A band-filling lower bound for the Kondo lattice model on the stacked honeycomb lattice at n = 1

Spin-½ electrons move on an infinite three-dimensional lattice with sites A and B in each cell. Each site i also has a localized spin ½, labelled i′. Each cell's bonds, with the far end's cell offset in brackets, are of two types:
  α: A–B, B–A(1,0,0), B–A(0,1,0), with t = 1
  β (between layers): A–A(0,0,1), B–B(0,0,1), with t = 0.25
Each site has five bonds.

  H = −Σ_bonds t T_ij + Σ_sites J_K S_i·S_i′,

with T_ij = Σ_σ (c†_iσ c_jσ + h.c.), n_i = n_i↑ + n_i↓ and S_i the spin at i. Here J_K = 4. There is n = 1 electron per site, and e is the ground-state energy per site. How well does Pauli's principle for composite fermions bound e?

Bounds are rounded outwards (lower ones down, upper ones up). Gaps and percentages come from the printed numbers.

All sites are equivalent, so a ground state averaged over lattice symmetries and spin rotations has ⟨n_iσ⟩ = 1/2. Let F_i = (S_i′·σ)c_i, with σ the Pauli matrices, and y = S_i·S_i′. Summed over spin, c†F = 2y and F†F = (3/4)n_i − 2y. The mean anticommutators are 1 for c and 3/4 − 2⟨y⟩ for F, with no cross term, and ⟨y⟩ ≥ −3/4 makes the latter at most 9/4. For any μ and λ, H − (μ − 3λ/4)N is a quadratic form in (c, F), and each level ε of the hopping matrix gives it the block [[ε − μ, 1 + λ/2], [1 + λ/2, λ]]. Since 0 ≤ A†A ≤ {A, A†} for any sum A of these operators, the matching block of occupations lies between 0 and diag(1, 9/4). Its least energy f is the sum of the negative eigenvalues of that diagonal matrix times the form's block. They solve E² − τE + D = 0, with τ the product's trace and D its determinant. With both spins,
  e ≥ μ − 0.75λ + 2 avg f(ε),
where avg is the mean over the levels.

At wave vector k the levels solve ε² + (cos k₃)ε − 2.875 − 2 cos k₁ − 2 cos k₂ − 2 cos(k₁ − k₂) + 0.125 cos 2k₃ = 0. Let w sum the products of t over the walks of j steps from A to each site. By j:
    1: 1 on B(−1,0,0), B(0,−1,0), B; 0.25 on A(0,0,−1), A(0,0,1). Σw² = 3.125.
    2: 3.125 on A; 1 on A(−1,0,0), A(−1,1,0), A(0,−1,0), A(0,1,0), A(1,−1,0), A(1,0,0); 0.5 on B(−1,0,−1), B(−1,0,1), B(0,−1,−1), B(0,−1,1), B(0,0,−1), B(0,0,1); 0.0625 on A(0,0,−2), A(0,0,2). Σw² = 2211/128.
The moment M_j = avg ε^j is (−1)^j w at the start, and M_2j = Σw². These and longer walks give M_2 = 3.125, M_4 = 2211/128, M_6 ≈ 122.18 and M_8 ≈ 989.52, and odd ones vanish. Numbers marked ≈ are rounded from exact fractions, which the later steps use.

A site's |t| add up to 3.5, so x = ε/3.5 lies in [−1, 1], and any polynomial p(x) ≤ f there gives a bound. It suffices that p ≤ 0, p ≤ τ and p² − τp + D ≥ 0, which exact root isolation confirms. The mean of x^j is M_j/3.5^j, shown rounded where it is long.
  μ = −0.8, λ = 0.4: τ = ε + 1.7, D = 0.9ε − 2.52, p = −0.836x² + 1.789x − 0.954, and −1.1 + 2(−0.954 − 0.836 × 25/98) gives e ≥ −3.4346.
  μ = −0.7, λ = 0.3: τ = ε + 1.375, D = 0.675ε − 2.503125, p = 0.132x⁴ + 0.003x³ − 0.862x² + 1.738x − 1.04, and −0.925 + 2(−1.04 − 0.862 × 25/98 + 0.132 × 0.11511) gives e ≥ −3.4145.
  μ = −0.8, λ = 0.4: τ = ε + 1.7, D = 0.9ε − 2.52, p = −0.168x⁶ − 0.103x⁵ + 0.233x⁴ + 0.032x³ − 0.851x² + 1.793x − 0.952, and −1.1 + 2(−0.952 − 0.851 × 25/98 + 0.233 × 0.11511 − 0.168 × 0.066467) gives e ≥ −3.4069.
For the last, with each entry rounded from its exact value:
ε | τ | D | roots | f | p
−3.5 | −1.800 | −5.670 | −3.446, 1.646 | −3.446 | −3.460
−2.625 | −0.925 | −4.883 | −2.720, 1.795 | −2.720 | −2.721
−1.75 | −0.050 | −4.095 | −2.049, 1.999 | −2.049 | −2.050
−0.875 | 0.825 | −3.308 | −1.452, 2.277 | −1.452 | −1.453
0 | 1.700 | −2.520 | −0.951, 2.651 | −0.951 | −0.952
0.875 | 2.575 | −1.733 | −0.554, 3.129 | −0.554 | −0.556
1.75 | 3.450 | −0.945 | −0.255, 3.705 | −0.255 | −0.256
2.625 | 4.325 | −0.158 | −0.036, 4.361 | −0.036 | −0.053
3.5 | 5.200 | 0.630 | 0.124, 5.076 | 0 | −0.016

Upper bounds come from trial states. Uncorrelated sites, filled at random so as to minimize just the on-site terms, have energy −3. A Fermi sea among frozen local spins (hardly any net spin) gives e ≤ −1.9235. Separate rods holding 1/2 of the bonds, in matrix-product states of bond dimension 120, give e ≤ −3.2125. A gap is the distance from a lower bound to −3.2125, relative to the energy −3 + 3.2125 = 0.2125 gained over the uncorrelated sites.

Higher degrees use longer walks:
highest degree allowed | μ | λ | lower bound | gap | seconds
2 | −0.8 | 0.4 | −3.4346 | 105% | 0.2
4 | −0.7 | 0.3 | −3.4145 | 95% | 0.2
6 | −0.8 | 0.4 | −3.4069 | 91% | 0.2
8 | −0.8 | 0.39 | −3.4037 | 90% | 0.3
12 | −0.81 | 0.39 | −3.4032 | 90% | 0.4
16 | −0.82 | 0.4 | −3.4028 | 90% | 0.5
24 | −0.82 | 0.4 | −3.4023 | 89% | 0.8

Bounding the two parts of H separately gives −1.5826 for the free band (at degree 24) and −3 for the on-site term, or −4.5826 together, a gap of 645%. The table's last row closes 86% of that. With λ = 0, which leaves out the identity for F†F, degree 24 gives −3.4616 in place of −3.4023.

Anderson's bound instead spreads one cell of H over equivalent terms of an operator h on the sites A000 B000 B001 A010, numbered from 1, and takes its lowest level over all particle numbers. Sites are named by position, so B100 is site B of cell (1,0,0). The best weights round to
  h = −3(T_12 + T_24)/2 − 0.5 T_23 + 0.21(S_1·S_1′ + S_4·S_4′)/2 + 7.79 S_2·S_2′.
With 0, 1, 2, … electrons the lowest levels are about 0.00, −6.57, −6.82, −6.884, −6.884, −6.884, −6.82, −6.57, 0.00. The proved minimum gives e ≥ −6.8844/2 = −3.4422.
Below, n varies, and new upper bounds are from mean-field states or uncorrelated sites.
n | separate parts | degree 24 | cluster | upper bound
1/4 | −1.4179 | −1.2509 | −1.4210 | −0.8107
1/2 | −2.6282 | −2.1899 | −2.4086 | −1.5000
3/4 | −3.6897 | −2.8933 | −3.1064 | −2.2500
1 | −4.5826 | −3.4023 | −3.4422 | −3.2125
The cluster never beats the degree-24 bound here.

Result: −3.4023 ≤ e ≤ −3.2125, a gap of 89%. The lower bound comes from band filling at degree 24, by a separate certificate that is not shown.